Choosing moments to bound the energy of a C₁₂H₁₀ non-Kekulé diradical with one square and one heptagon in the Pariser–Parr–Pople model

The molecule is C₁₂H₁₀, with the SMILES [CH2]C1=CC(=C2C=CC=CC=C2)[CH]1. Its 12 carbons, numbered in that order, have one π orbital each, and the 13 bonds are 1–2–…–11, 2–12, 4–12 and 5–11. The Hamiltonian is H = −t Σ hᵢⱼ + U Σ nᵢ↑nᵢ↓ + Σ Vᵢⱼ(nᵢ − 1)(nⱼ − 1), where hᵢⱼ = Σσ (c†ᵢσ cⱼσ + h.c.) hops along a bond. Here t = 2.4 eV and U = 11.26 eV. The geometry is idealized as flat, with bonds of 1.4 Å, regular rings and radial bonds from the rings; 3–4–5–11 is trans. The last sum has each pair of atoms once. At r Å apart, Vᵢⱼ is Ohno's form U/√(1 + (Ur/14.4)²) rounded to 0.01 eV, which at the shortest distances gives 7.59 eV at 1.40 Å, 6.11 eV at 1.98 Å and 5.35 eV at 2.37 Å.

E₀ is the lowest energy of this finite lattice model with 12 π electrons. Which of 11 families of constraints raise a lower bound on it most cheaply?

Bounds are rounded outwards (lower ones down, upper ones up). Unless stated otherwise, gaps and percentages come from the printed numbers.

The Hückel levels are −5.648, −4.657, −3.273, −2.993, −1.470, 0, 0.706, 1.068, 2.054, 4.272, 4.325 and 5.616 eV, so 12 free electrons close a shell below a gap of 0.706 eV, at a total of −36.08 eV. With the interaction, the best determinant found, with Sᶻ = 1, gives E₀ ≤ −23.6865 eV, and a Lanczos vector of spin 1 over 853,776 determinants gives E₀ ≤ −25.1732 eV. Their difference, 1.4867 eV, serves as the correlation energy.

A ground state makes the matrix ⟨A†B⟩ positive semidefinite for A, B in any list of operators, and has ⟨A†(Σnᵢ − 12)⟩ = 0, so the least ⟨H⟩ under these conditions is a lower bound. The first list has 1, cᵢσ, nᵢ, nᵢ↑nᵢ↓, cᵢ↑cᵢ↓, the spins Sᵢ and their adjoints. Averaging over spin rotations and the symmetry (3↔12, 6↔11, 7↔10, 8↔9) leaves 278 unknown moments, and the bound is −35.2006 eV. No state has the optimal moments found. They make atom 2 empty, single and double with probabilities p₀ = 0.000, p₁ = 1.000 and p₂ = 0.000, for which Cauchy–Schwarz limits √(⟨h₁₂⟩² + ⟨h₂₃⟩² + ⟨h₂,₁₂⟩²) to √(8p₁)(√p₀ + √p₂) = 0.00, yet they have √(1.589² + 0.806² + 0.806²) = 1.96.

At atom 2 the equations of motion are
  [c₂↑, H] = −2.4c₁↑ − 2.4c₃↑ − 2.4c₁₂↑ + 11.26n₂↓c₂↑ + φc₂↑,
  [n₂↓c₂↑, H] = 11.26n₂↓c₂↑ + φn₂↓c₂↑ − 2.4(n₂↓c₁↑ − S⁻₂c₁↓ + c†₁↓c₂↑c₂↓) − 2.4(n₂↓c₃↑ − S⁻₂c₃↓ + c†₃↓c₂↑c₂↓) − 2.4(n₂↓c₁₂↑ − S⁻₂c₁₂↓ + c†₁₂↓c₂↑c₂↓),
where φ = 7.59(n₁ − 1) + 7.59(n₃ − 1) + 7.59(n₁₂ − 1) + 6.11(n₄ − 1) + … is the potential of the other atoms.
They suggest some of these 11 candidates, each taken together with adjoints, spin-rotated images and i ↔ j:
- Hubbard operators: nᵢ↓cᵢ↑ on the 12 atoms
- bond hops: c†ᵢσ cⱼσ′ on the 13 bonds
- spin-dressed electrons: Sᶻᵢcⱼ↑ + S⁻ᵢcⱼ↓ on the 13 bonds
- charge-dressed electrons: nᵢcⱼ↑ on the 13 bonds
- pair-dressed holes: c†ⱼ↓cᵢ↑cᵢ↓ on the 13 bonds
- spin twists: Sᵢ×Sⱼ on the 13 bonds
- spin-dressed Hubbard operators: Sᶻᵢ(nⱼ↓ − ½)cⱼ↑ + S⁻ᵢ(nⱼ↑ − ½)cⱼ↓ on the 13 bonds
- distant spin dressings: Sᶻᵢcₖ↑ + S⁻ᵢcₖ↓ on the 15 pairs i, k two bonds apart
- distant charge dressings: nᵢcₖ↑ on the 15 pairs i, k two bonds apart
- two-site density matrices: ρ ⪰ 0 on the 13 bonds
- three-site density matrices: ρ ⪰ 0 on the 17 connected triples

Each round tries every candidate left. The table gives the share of the remaining gap that it closes, and in brackets the moments that it adds. Of those that close at least 2% and a third of the round's largest share, the best per added moment is kept. A row ends when its family is kept. We stop after six rounds. Figures for sets whose bounds aren't printed use unrounded values.

candidate | round 1 | round 2 | round 3 | round 4 | round 5 | round 6
Hubbard operators | 44% (110)
bond hops | 63% (379) | 45% (364)
spin-dressed electrons | 0% (313) | 13% (424) | 22% (397) | 28% (651)
charge-dressed electrons | 32% (313) | 42% (424) | 22% (397)
pair-dressed holes | 22% (298) | 1% (417) | 8% (397) | 10% (668) | 11% (913) | 5% (818)
spin twists | 0% (41) | 0% (41) | 0.3% (118) | 0.3% (118) | 0.2% (101) | 1% (91)
spin-dressed Hubbard operators | 0% (347) | 1% (424) | 2% (424) | 7% (706) | 3% (903) | 3% (822)
distant spin dressings | 0% (382) | 10% (500) | 16% (466) | 22% (799) | 15% (1047) | 13% (1047)
distant charge dressings | 0.2% (379) | 32% (497) | 18% (463) | 25% (722) | 22% (1011) | 14% (1011)
two-site density matrices | 17% (23) | 6% (0) | 1% (0) | 0.3% (0) | 1% (0) | 0% (0)
three-site density matrices | 43% (650) | 29% (602) | 26% (521) | 19% (450) | 17% (372)

round | added | moments | largest block | seconds for the kept set | E₀ ≥ | gap/correlation energy
1 | Hubbard operators | 388 | 16 | 0.1 | −30.8296 | 380%
2 | bond hops | 752 | 31 | 1.0 | −28.3120 | 211%
3 | charge-dressed electrons | 1149 | 31 | 1.5 | −27.6208 | 165%
4 | spin-dressed electrons | 1800 | 46 | 6.4 | −26.9472 | 119%
5 | three-site density matrices | 2172 | 46 | 9.6 | −26.6396 | 99%
6 | distant charge dressings | 3183 | 62 | 23 | −26.4279 | 84%

The distant charge dressings work together with the Hubbard operators: they raise the bound by 0.017 eV in round 1, but by 1.798 eV in round 2. Once the Hubbard operators are in, the gain from pair-dressed holes falls from 2.216 eV to 0.047 eV. Leaving one family out of the final set multiplies its gap by 1.30 (Hubbard operators), 1.21 (bond hops), 1.27 (charge-dressed electrons), 1.33 (spin-dressed electrons), 1.11 (three-site density matrices) and 1.17 (distant charge dressings).

Here are some uncertified moments of the optima found, beside the symmetry-averaged trial state's. Some spin correlations are left out.

moment | round 1 | round 2 | round 6 | trial state
⟨n₁⟩ | 1.016 | 1.006 | 1.007 | 1.016
⟨n₂⟩ | 1.006 | 1.001 | 0.996 | 1.001
⟨n₃⟩ | 1.013 | 1.006 | 1.015 | 1.008
⟨n₄⟩ | 1.036 | 1.018 | 1.015 | 1.014
⟨n₅⟩ | 0.990 | 0.990 | 1.000 | 1.063
⟨n₁↑n₁↓⟩ | 0.106 | 0.118 | 0.137 | 0.146
⟨n₂↑n₂↓⟩ | 0.221 | 0.193 | 0.189 | 0.194
⟨n₃↑n₃↓⟩ | 0.111 | 0.103 | 0.134 | 0.126
⟨n₄↑n₄↓⟩ | 0.218 | 0.194 | 0.206 | 0.202
⟨n₅↑n₅↓⟩ | 0.209 | 0.189 | 0.198 | 0.223
⟨h₁₂⟩ | 1.388 | 1.450 | 1.497 | 1.518
⟨h₂₃⟩ | 0.878 | 0.837 | 0.753 | 0.735
⟨h₃₄⟩ | 0.973 | 1.027 | 1.009 | 0.989
⟨h₄₅⟩ | 1.059 | 0.924 | 0.923 | 0.951
⟨h₅₆⟩ | 1.025 | 1.074 | 1.030 | 0.916
⟨S₁·S₂⟩ | – | – | −0.360 | −0.361
⟨S₂·S₃⟩ | – | – | −0.096 | −0.108
⟨S₃·S₄⟩ | – | – | −0.172 | −0.183
⟨S₄·S₅⟩ | – | – | −0.141 | −0.151

The mean occupations per one-electron orbital, each rounded on its own, are:

level | round 1 | round 2 | round 6 | trial state
−5.648 | 1.997 | 1.992 | 1.975 | 1.974
−4.657 | 1.996 | 1.986 | 1.960 | 1.966
−3.273 | 1.992 | 1.982 | 1.953 | 1.927
−2.993 | 1.989 | 1.977 | 1.948 | 1.929
−1.470 | 1.897 | 1.889 | 1.837 | 1.831
0.000 | 1.036 | 1.015 | 1.035 | 1.000
0.706 | 0.720 | 0.644 | 0.676 | 0.961
1.068 | 0.307 | 0.429 | 0.413 | 0.109
2.054 | 0.046 | 0.072 | 0.130 | 0.189
4.272 | 0.008 | 0.007 | 0.026 | 0.048
4.325 | 0.009 | 0.002 | 0.024 | 0.036
5.616 | 0.003 | 0.005 | 0.023 | 0.029

With the multipliers checked in interval arithmetic, the families kept give −26.4279 ≤ E₀ ≤ −25.1732 eV. For the plain Hubbard model on the same graph, in units of t, here is the bracket with the first list and Hubbard operators, and the share of it that one more family closes.

model | Hubbard, U = 1t | Hubbard, U = 2t | Hubbard, U = 4t
E₀ ≤ | −12.111 | −9.915 | −6.832
E₀ ≥ | −12.576 | −10.824 | −8.301
bond hops | 0% | 0% | 0%
spin-dressed electrons | 54% | 54% | 51%
charge-dressed electrons | 7% | 9% | 13%
pair-dressed holes | 4% | 5% | 5%
spin twists | 0% | 0% | 0%
spin-dressed Hubbard operators | 5% | 12% | 22%
distant spin dressings | 44% | 38% | 31%
distant charge dressings | 15% | 11% | 6%
two-site density matrices | 0% | 0% | 0%
three-site density matrices | 20% | 18% | 22%